Raising a 2-RDM bound without knowing the answer: three empty orbitals and five lone pairs of CuCl(CO)₃ with its C7–O8 bond stretched to 2.80 Å

CuCl(CO)₃, tetrahedral at the metal, with its C7–O8 bond stretched from 1.15 to 2.80 Å. We keep 10 electrons in 8 localized RHF/6-31G orbitals, and freeze the other 78. Filled in the mean field: 1 = s(C7), 2 = p(O8), 3 = p(C7), 4 = pz(Cl), 5 = p(Cl). Empty: 6 = p′(C7), 7 = pz(C7), 8 = p′(O8).

H = Σ h_pq E_pq + ½ Σ (pq|rs)(E_pq E_rs − δ_qr E_ps), where E_pq = a_p†a_q + b_p†b_q, and a and b annihilate up and down electrons. Our bounds are for this finite model, defined by these rounded integrals, with h_pq = h_qp, (pq|rs) = (qp|rs) = (rs|pq) and all others zero. Repulsion integrals under 2 were replaced by their mean field. All energies are in millihartree.
h11 = −3405, h22 = −2506, h33 = −3054, h44 = −2639, h55 = −2656, h66 = −3009, h77 = −2977, h88 = −2553, h12 = 1, h13 = 2, h15 = 15, h16 = −61, h18 = 22, h23 = −1, h26 = −5, h35 = 14, h38 = −67, h47 = 3, h56 = 15, h58 = −1, h68 = 3
(11|11) = 582, (11|22) = 174, (11|33) = 520, (11|44) = 172, (11|55) = 176, (11|66) = 543, (11|77) = 548, (11|88) = 190, (22|22) = 799, (22|33) = 212, (22|44) = 94, (22|55) = 95, (22|66) = 177, (22|77) = 178, (22|88) = 713, (33|33) = 560, (33|44) = 158, (33|55) = 162, (33|66) = 500, (33|77) = 505, (33|88) = 234, (44|44) = 508, (44|55) = 452, (44|66) = 179, (44|77) = 167, (44|88) = 96, (55|55) = 506, (55|66) = 184, (55|77) = 170, (55|88) = 98, (66|66) = 564, (66|77) = 514, (66|88) = 194, (77|77) = 575, (77|88) = 195, (88|88) = 786
(13|13) = 96, (16|16) = 102, (17|17) = 103, (18|18) = 3, (28|28) = 39, (36|36) = 30, (37|37) = 31, (38|38) = 20, (45|45) = 28, (56|56) = 4, (67|67) = 28
(11|13) = 32, (11|16) = −3, (11|18) = −4, (11|26) = 5, (11|38) = 56, (11|47) = 5, (11|56) = −19, (22|13) = −29, (22|16) = −3, (22|18) = 4, (22|26) = −14, (22|38) = −65, (22|56) = −5, (22|58) = −5, (33|13) = −41, (33|18) = −14, (33|26) = 4, (33|38) = 56, (33|47) = 4, (33|56) = −17, (44|13) = 17, (44|15) = 3, (44|16) = 16, (44|38) = 9, (44|47) = −7, (44|56) = 20, (44|58) = 4, (55|13) = 16, (55|15) = 3, (55|16) = 18, (55|38) = 10, (55|47) = −6, (55|56) = 23, (55|58) = 4, (66|13) = −10, (66|16) = 4, (66|18) = −11, (66|26) = 5, (66|38) = 54, (66|47) = 4, (66|56) = −19, (77|13) = −10, (77|18) = −11, (77|26) = 5, (77|38) = 54, (77|47) = 5, (77|56) = −18, (88|13) = −33, (88|16) = −3, (88|18) = 4, (88|26) = −12, (88|35) = 2, (88|38) = −70, (88|56) = −5, (88|58) = −6
(13|18) = 15, (13|38) = −3, (14|17) = 2, (15|16) = −6, (16|36) = −20, (16|68) = −6, (17|37) = −21, (17|78) = −6, (18|38) = −3, (23|28) = −5, (26|38) = 2, (36|68) = 6, (37|78) = 6, (38|56) = −2, (45|46) = 2

We want a good lower bound on the energy E of the lowest singlet, and will compare with a trial state only at the end. The variational 2-RDM (two-electron reduced density matrix) lower bound, or bootstrap, is a semidefinite program. Its unknowns are the one- and two-body moments (expectation values), and it minimizes ⟨H⟩ under conditions that the true state meets. The moments that it finds, the minimizer, need not be those of any state. They can be taken real, and averaged over spin rotations and the changes of orbitals' signs that leave H unchanged. We start with the sum rules ⟨N⟩ = 10, ⟨E_pq N⟩ = 10⟨E_pq⟩ and ⟨S²⟩ = 0, and with ⟨O†O⟩ ≥ 0 for every O that removes two electrons (the P condition), adds two (Q) or moves one (G). At each step we try further conditions, going on to larger ones, up to a limit, if none gains much. We shortlist them by their results, and from that list keep the cheapest that gains at least two thirds as much as the best.

For orbital 1, say, α1 = a1†a1, β1 = b1†b1, α1′ = 1 − α1, n1 = E11, m1 = 2 − n1, q1 = n1 − 1, S1 is its spin, and s1 projects on single occupation. Numbers are computed in floating point unless they are called proved. Proved bounds are rounded outwards. Unproved energies and gains can be off by 1 in their last digit, as we round them so that they add up. Working uses the printed numbers, an expectation value given without working uses the unrounded moments, and a 0 may be a small number rounded.

Step 1. P, Q and G give −17098.945. We show a few of the moments, rounded, in units of 10⁻⁴.
moment | meaning | minimizer
n6 | electrons in p′(C7) | 5585
n7 | electrons in pz(C7) | 4005
q3 | excess electrons in p(C7) | 1744
m1n7 | holes in s(C7) times electrons in pz(C7) | 1213
m1n6 | holes in s(C7) times electrons in p′(C7) | 1137
q3q8 | excess electrons in p(C7) times excess electrons in p′(O8) | −1003
S3·S8 | spin correlation of p(C7) and p′(O8) | −5347
S2·S3 | spin correlation of p(O8) and p(C7) | −3177
S2·S6 | spin correlation of p(O8) and p′(C7) | −3153
E83 | an electron from p(C7) to p′(O8) | −2803
E62E83 | electrons from p(O8) to p′(C7) and from p(C7) to p′(O8) | −2478
E71² | a pair from s(C7) to pz(C7) | −2248

Erdahl's T1 condition is ⟨O†O + OO†⟩ ≥ 0 for any sum O of products of three annihilators. The three-body terms cancel. T2 is like T1, but for products of a creator followed by two annihilators. The negative eigenvalues of the whole T1 matrix, over spin orbitals, add up to −7032 in those units, with most weight on products of the orbitals 127 (12%), 368 (11%), 167 (8%) and 388 (6%). Those of T2 add up to −29325, led by 2†38 (5%), 7†27 (4%), 3†38 (4%) and 8†36 (3%).

To find the numbered tests, we scan thousands of simple inequalities at the minimizer, and pick a few that it breaks, favouring short ones with a large estimated gain.

(1) W = 3 S1·S8 + 2 S1·S2 vanishes unless s(C7) has an unpaired electron. If only orbital 8 has one too, W ≥ −9/4, and if only 2 has, W ≥ −3/2. If both have, W is 5/4 in the quartet and −5/4 ± ½√7 in the doublets. So, rounding down, W ≥ −(21/8) s1.
⟨(21/8) s1 + 3 S1·S8 + 2 S1·S2⟩ = (21/8)(100) + 3(−221) + 2(−241) = −882.5, which is impossible.

(2) The spin of p(C7) can couple to s(C7) only while that holds one electron, and S1·S3 is −¾ in a singlet and ¼ in a triplet. So S1·S3 ≤ ¼ s1.
⟨¼ s1 − S1·S3⟩ = ¼(100) − 165 = −140, which is impossible.

(3) X = q3 + q8, the electrons in p(C7) and p′(O8) less 2, takes integer values, so X² ≥ X.
⟨X⟩ = ⟨q3 + q8⟩ = 1744 + (−625) = 1119
⟨X²⟩ = ⟨2 − s3 − s8 + 2 q3q8⟩ = 20000 − 8215 − 9116 + 2(−1003) = 663
⟨½X(X − 1)⟩ = ½(663) − ½(1119) = −228, which is impossible.

Braces limit O to some orbitals. Three sets in braces give the orbitals for each of O's three factors. Doublet or quartet limits O to that spin. We can ask that a few orbitals have a positive reduced density matrix, with only the electron numbers and spins that the other orbitals can complete. Its higher moments are new unknowns, shared with any other condition on those orbitals.
A condition's cost is its number of Lagrange multipliers: one for an equation or inequality, and r(r + 1)/2 for each spin block with r rows, which makes 6304 for P, Q and G. Its least eigenvalue is that of its matrix at the current minimizer, in the moments' units, with a row for each distinct product of operators. Its gain is the rise in the bound when we add it and solve again. A density matrix has a row for each allowed state. Higher moments are chosen to make the least eigenvalue as large as possible, even where kept conditions share them.
To search for good orbitals for a type of condition, we estimate the gains of many choices, solve with up to three of the most promising, and list the best. Other candidates may just take the orbitals of a numbered test. In all we solve with 14 conditions, and list 10.
condition | cost | least eigenvalue | gain
density matrix of {1,3} | 15 | −94 | 3.432
density matrix of {3,8} | 15 | −28 | 0.218
T1 on {1,7}{6,7}{6,7} | 22 | −177 | 3.694
(3) for every choice of orbitals | 28 | – | 0.218
(2) for every choice of orbitals | 56 | – | 3.217
quartet T2 on {1,8}†{1,3,8}{2,3,8} | 78 | −133 | 3.763
density matrix of {1,2,8} | 105 | −12 | 4.514
quartet T1 on {1,2,3,5,6,8} | 210 | −201 | 0.103
T1 on {1,3,6,7} | 220 | −178 | 3.790
density matrices of {1,2,3}, {1,3,6} and {1,3,7} | 315 | −24 | 7.005
We keep the density matrices of {1,2,3}, {1,3,6} and {1,3,7}, and the bound rises to −17091.940.

Step 2. From here on we mostly pick moments that have changed a lot, or that a test below depends on.
moment | meaning | last minimizer | minimizer
m1 | holes in s(C7) | 822 | 376
n6 | electrons in p′(C7) | 5585 | 7361
n7 | electrons in pz(C7) | 4005 | 2570
S2·S7 | spin correlation of p(O8) and pz(C7) | −2988 | −1830
E62 | an electron from p(O8) to p′(C7) | 1018 | 1163

The negative eigenvalues of T1 add up to −4971, led by 288 (8%), 167 (7%), 336 (7%) and 228 (7%). Those of T2 add up to −22583, led by 3†28 (5%), 2†38 (5%), 8†36 (5%) and 7†27 (3%).

(4) The spin of pz(C7) can't pair fully with p(O8) and p′(O8) at once. They have spin j ≤ 1, and its product with a spin ½ is at least −(j + 1)/2. So S7·(S2 + S8) ≥ −s7.
⟨s7 + S2·S7 + S7·S8⟩ = 2282 + (−1830) + (−526) = −74, which is impossible.

(5) W = 3 S2·S7 + 2 S7·S8 vanishes unless pz(C7) has an unpaired electron. If only orbital 2 has one too, W ≥ −9/4, and if only 8 has, W ≥ −3/2. If both have, W is 5/4 in the quartet and −5/4 ± ½√7 in the doublets. So, rounding down, W ≥ −(21/8) s7.
⟨(21/8) s7 + 3 S2·S7 + 2 S7·S8⟩ = (21/8)(2282) + 3(−1830) + 2(−526) ≈ −552, which is impossible.

(6) X = α6 + β7 − α1′ takes integer values, so X(X − 1) ≥ 0.
⟨½X(X − 1)⟩ = ⟨α1′ − α1′α6 − α1′β7 + α6β7⟩ = 188 − 110 − 153 + 48 = −27, which is impossible.

T2′ extends T2 by letting each of its two squares add its own single annihilators, on any of the same orbitals, to O.
We solve with 27 conditions, and list 12. From a long list like this one we also drop some at random, but never the best of all.
condition | cost | least eigenvalue | gain
density matrix of {1,6,7} | 105 | −4.8 | 0.696
density matrix of {2,7,8} | 105 | −11 | 0.308
T1 on {3,8}{2,3,6}{2,3,8} | 146 | −391 | 1.070
(4) for every choice of orbitals | 168 | – | 0.121
(6) for every choice of orbitals | 168 | – | 0.332
quartet T2 on {3,5,8}†{2,6,8}{3,6,8} | 171 | −310 | 0.677
density matrices of {1,3,8}, {1,6,8} and {2,3,8} | 315 | −27 | 1.821
T2′ on {1,3,8} | 606 | −101 | 0.311
quartet T2 on {1,2,3,8}†{1,3,6,8}{2,3,6,8} | 820 | −401 | 1.161
density matrix of {2,3,6,8} | 902 | −14 | 2.611
T1 on {3,6,8}{1,2,6,8}{2,3,7,8} | 1675 | −428 | 2.283
T2 on {2,3,6,8}†{1,2,3,8}{2,3,6,8} | 5098 | −641 | 1.437
We keep the density matrices of {1,3,8}, {1,6,8} and {2,3,8}, and the bound rises to −17090.119.

Step 3.
moment | meaning | last minimizer | minimizer
m1 | holes in s(C7) | 376 | 340
s2 | p(O8) singly occupied | 9810 | 9930
S2·S7 | spin correlation of p(O8) and pz(C7) | −1830 | −988
S7·S8 | spin correlation of pz(C7) and p′(O8) | −526 | −1179
E32E82 | electrons from p(O8) to p(C7) and from p(O8) to p′(O8) | −387 | −4

The negative eigenvalues of T1 add up to −2876, led by 228 (9%), 288 (8%), 167 (8%) and 336 (8%). Those of T2 add up to −14861, led by 3†28 (5%), 2†38 (4%), 6†22 (3%) and 8†23 (3%).

(7) This tests the amplitude for moving two electrons from p(O8) and p′(O8) to p(C7) and p′(C7) with the T2 operators u = b3†a2b2, v = b6†b2a8 and w = b8†a2b6, writing (u,v) for ⟨u†v + vu†⟩.
(u,u) = ⟨α2β2β3′ + α2′β2′β3⟩ = ⟨β3 + α2β2 − α2β3 − β2β3⟩ = 5443 + 59 − 4195 − 1294 = 13
(v,v) = ⟨β2β6′α8 + β2′β6α8′⟩ = ⟨β6 − β2β6 + β2α8 − β6α8⟩ = 3920 − 498 + 1559 − 2894 = 2087
(w,w) = ⟨α2β6β8′ + α2′β6′β8⟩ = ⟨β8 + α2β6 − α2β8 − β6β8⟩ = 4636 + 3393 − 1559 − 694 = 5776
(u,v) = ⟨a2†b6†b3a8⟩ = −248
(u,w) = ⟨b3†b6†b8b2⟩ = −807
(v,w) = 0
For O = 10u + v + w, (O,O) = 100(13) + 2087 + 5776 + 20(−248) + 20(−807) + 2(0) = −11937, which is impossible.

(8) X = β6 + α7 − α1′ takes integer values, so X(X − 1) ≥ 0.
⟨½X(X − 1)⟩ = ⟨α1′ − α1′β6 − α1′α7 + β6α7⟩ = 170 − 99 − 144 + 59 = −14, which is impossible.

We solve with 12 conditions, and list 10.
condition | cost | least eigenvalue | gain
(8) alone | 1 | – | 0.146
(7) with any coefficients | 6 | −125 | 0.098
T2 on {3,6,8}†{2}{2,6,8} | 141 | −207 | 0.512
(8) for every choice of orbitals | 168 | – | 0.166
T1 on {1,3,5,6,7} | 875 | −76 | 0.496
density matrix of {2,3,6,8} | 902 | −10 | 1.403
quartet T1 | 1596 | −23 | 0.000
density matrices of {1,3,7,8} and {2,3,6,8} | 1804 | −10 | 1.790
quartet T2 on {1,3,5,8}†{1,3,5,6,7,8}{2,3,5,6,7,8} | 3570 | −177 | 0.399
all of T1 | 15792 | −344 | 1.513
We keep the density matrix of {2,3,6,8}, and the bound rises to −17088.716.

Step 4.
moment | meaning | last minimizer | minimizer
n7 | electrons in pz(C7) | 2349 | 2723
S2·S6 | spin correlation of p(O8) and p′(C7) | −4343 | −3999
S2·S7 | spin correlation of p(O8) and pz(C7) | −988 | −1338
E61² | a pair from s(C7) to p′(C7) | −532 | −578
E62E38 | electrons from p(O8) to p′(C7) and from p′(O8) to p(C7) | 2383 | −14

The negative eigenvalues of T1 add up to −544, led by 167 (14%), 137 (9%), 122 (8%) and 688 (7%). Those of T2 add up to −2641, led by 1†16 (9%), 1†12 (7%), 1†18 (7%) and 6†22 (4%).

We solve with 9 conditions, and list 7.
condition | cost | least eigenvalue | gain
density matrix of {1,3,6,7} | 902 | −0.61 | 0.466
quartet T1 | 1596 | −1.5 | 0.000
density matrices of {1,3,6,7} and {1,3,7,8} | 1804 | −0.87 | 0.732
density matrices of {1,3,7,8} and {2,3,6,8} | 1804 | −0.77 | 0.387
T1 on {1,2,3,6,7,8}{1,2,3,6,7,8}{2,3,5,6,7,8} | 6301 | −49 | 0.321
quartet T2 on {1,3,4,5,6,8}†{1,3,4,5,6,7,8}{2,3,4,5,6,7,8} | 14196 | −48 | 0.077
all of T1 | 15792 | −49 | 0.326
We keep the density matrices of {1,3,6,7} and {1,3,7,8}, and the bound rises to −17087.984.

We stop here, as the conditions' gains have become small next to their total so far.

How much is still missing? The bound has risen by 10.961, while the sum of T2's negative eigenvalues, in units of 10⁻³, has gone from −2933 to −322. But that sum can't see what T2 itself misses, so a small one doesn't mean a small gap. To know, we need an upper bound.
A configuration lists the number of electrons in each orbital. The upper bound comes from a trial state, here the lowest singlet eigenvector, at −17087.539. Its main configurations, with their weights rounded down, are 21122101 90.1%, 21222100 7.2%, 01122121 1.1%, 21221101 0.39%, 21022102 0.27%, 22122001 0.23%. So the gap was 11.406 and is now 0.445, with 96% of it closed.

These four additions cost 3336. Leaving out each addition in turn would lose 0.002, 0.143, 0.902 and 0.732. For comparison, P, Q and G would leave 4.746 with all of T1 at a cost of 15792, or 1.787 with all of T2′ at a cost of 164856.

For the conditions that we kept, the Lagrange multipliers write H as a constant plus terms with nonnegative expectation values (a sum-of-squares certificate, too long to print). Rounding them and the trial state, checking in exact arithmetic and rounding the result outwards proves −17087.985 ≤ E ≤ −17087.538.
Evaluating the certificate in the trial state shows where the remaining gap is, rounded so as to add up: 0.010 in P, 0.082 in Q, 0.190 in G, 0.004 in the density matrices of {1,2,3}, {1,3,6} and {1,3,7}, 0.018 in the density matrices of {1,3,8}, {1,6,8} and {2,3,8}, 0.052 in the density matrix of {2,3,6,8} and 0.089 in the density matrices of {1,3,6,7} and {1,3,7,8}.